Spectral gap of a quantum graph with 14 vertices and 20 wires

The wires are BI, DJ, EJ, GJ, HI, IL of length 1; AB, AC, BF, CK, CM, DE, DF, GK, HK of length 2; AD, DG, EL, FH, LN of length 3. The Hamiltonian is −d²/dx², with ψ continuous and outgoing slopes that add up to zero at each vertex, so λ₁ = 0. Bound the gap λ₂. Then enclose the next levels.

Bounds are rounded outwards (lower ones down, upper ones up). Percentages and ratios come from the printed bounds.

Cutting CM or LN disconnects the graph, so rearrangement compares it only with an interval of the same length 39 (Nicaise): λ₂ ≥ π²/1521 ≥ 0.00648.

From above, take ψ linear on each wire, with A = −3, B = 1, C = −7, D = 0, E = 1, F = 1, G = −1, H = 1, I = 3, J = 0, K = −3, L = 6, M = −9, N = 12.

wire | ℓ | ∫ψ′² | ∫ψ | ∫ψ²
AB | 2 | 8 | −2 | 14/3
AC | 2 | 8 | −10 | 158/3
AD | 3 | 3 | −9/2 | 9
BF | 2 | 0 | 2 | 2
BI | 1 | 4 | 2 | 13/3
CK | 2 | 8 | −10 | 158/3
CM | 2 | 2 | −16 | 386/3
DE | 2 | 1/2 | 1 | 2/3
DF | 2 | 1/2 | 1 | 2/3
DG | 3 | 1/3 | −3/2 | 1
DJ | 1 | 0 | 0 | 0
EJ | 1 | 1 | 1/2 | 1/3
EL | 3 | 25/3 | 21/2 | 43
FH | 3 | 0 | 3 | 3
GJ | 1 | 1 | −1/2 | 1/3
GK | 2 | 2 | −4 | 26/3
HI | 1 | 4 | 2 | 13/3
HK | 2 | 8 | −2 | 14/3
IL | 1 | 9 | 9/2 | 21
LN | 3 | 12 | 27 | 252
all | 39 | 239/3 | 3 | 1781/3

With its mean removed, λ₂ ≤ (239/3)/(1781/3 − 3²/39) = 3107/23144 ≤ 0.1343.

On all such functions, ∫ψ′² − 0.132∫ψ² has the diagonal (1.025, 1.78, 1.236, 2.183, 1.569, 1.025, 1.569, 1.569, 2.868, 2.868, 1.236, 1.359, 0.412, 0.2013) and the off-diagonals −1.022 for ℓ = 1, −0.544 for ℓ = 2 and −0.3993 for ℓ = 3. Of its pivots 1.03, 1.49, 0.892, 1.93, 1.42, 0.570, 1.44, 1.28, 0.238, −7.70, 1.37, 1.07, 0.097, 0.0035, one is negative, so these functions' gap exceeds 0.132. The rest of a general ψ vanishes at the vertices, adds its energy without a cross term, and costs at least π²/9. By Cauchy–Schwarz, 1/λ₂ ≤ 1/0.132 + 9/π², so λ₂ ≥ 0.1178. Dividing the wires into equal elements, the same two arguments give:

length | nodes | lower | upper | width/upper | time
1 | 33 | 0.1236 | 0.1252 | 1.3% | 2 ms
1/2 | 72 | 0.12383 | 0.12423 | 0.32% | 3 ms
1/4 | 150 | 0.123884 | 0.123982 | 0.079% | 10 ms
1/8 | 306 | 0.123897 | 0.123922 | 0.020% | 70 ms

On a wire of length ℓ, a solution of energy k² is fixed by its end values, which allows an exact count. The number of levels below k² is Σ⌊kℓ/π⌋ plus the number of negative Gaussian pivots of the vertex matrix with diagonal Σ cot kℓ and off-diagonals −1/sin kℓ.

Here every kℓ is below π, so only the pivots count.

k | pivots, A to N | count
0.35199 | 2.92, 4.26, 2.56, 5.47, 4.03, 1.63, 4.08, 3.64, 0.741, −20.1, 3.96, 3.07, 0.294, 5.9×10⁻⁵ | 1
0.352 | 2.92, 4.26, 2.56, 5.47, 4.03, 1.63, 4.08, 3.64, 0.741, −20.1, 3.95, 3.07, 0.294, −2.8×10⁻⁵ | 2

The count alone gives 0.1238969 ≤ λ₂ ≤ 0.1239040, and its lower bound is 19 times the first one. The elements' best lower bound is sharper, so in all 0.123897 ≤ λ₂ ≤ 0.1239040.

The same count encloses the next levels, here beside Friedlander's lower bound (nπ/78)² and the levels ((n − 1)π/39)² of an interval, which are no bound in general.

n | Friedlander | interval | lower | upper
3 | 0.0146 | 0.0260 | 0.1671 | 0.1672
4 | 0.0259 | 0.0584 | 0.2377 | 0.2379
5 | 0.0405 | 0.104 | 0.3353 | 0.3354
6 | 0.0584 | 0.162 | 0.4797 | 0.4798
7 | 0.0794 | 0.234 | 0.5164 | 0.5166
8 | 0.103 | 0.318 | 0.7647 | 0.7648
9 | 0.131 | 0.415 | 0.8990 | 0.8991
10 | 0.162 | 0.526 | 1.094 | 1.095
11 | 0.196 | 0.649 | 1.122 | 1.123
12 | 0.233 | 0.785 | 1.301 | 1.302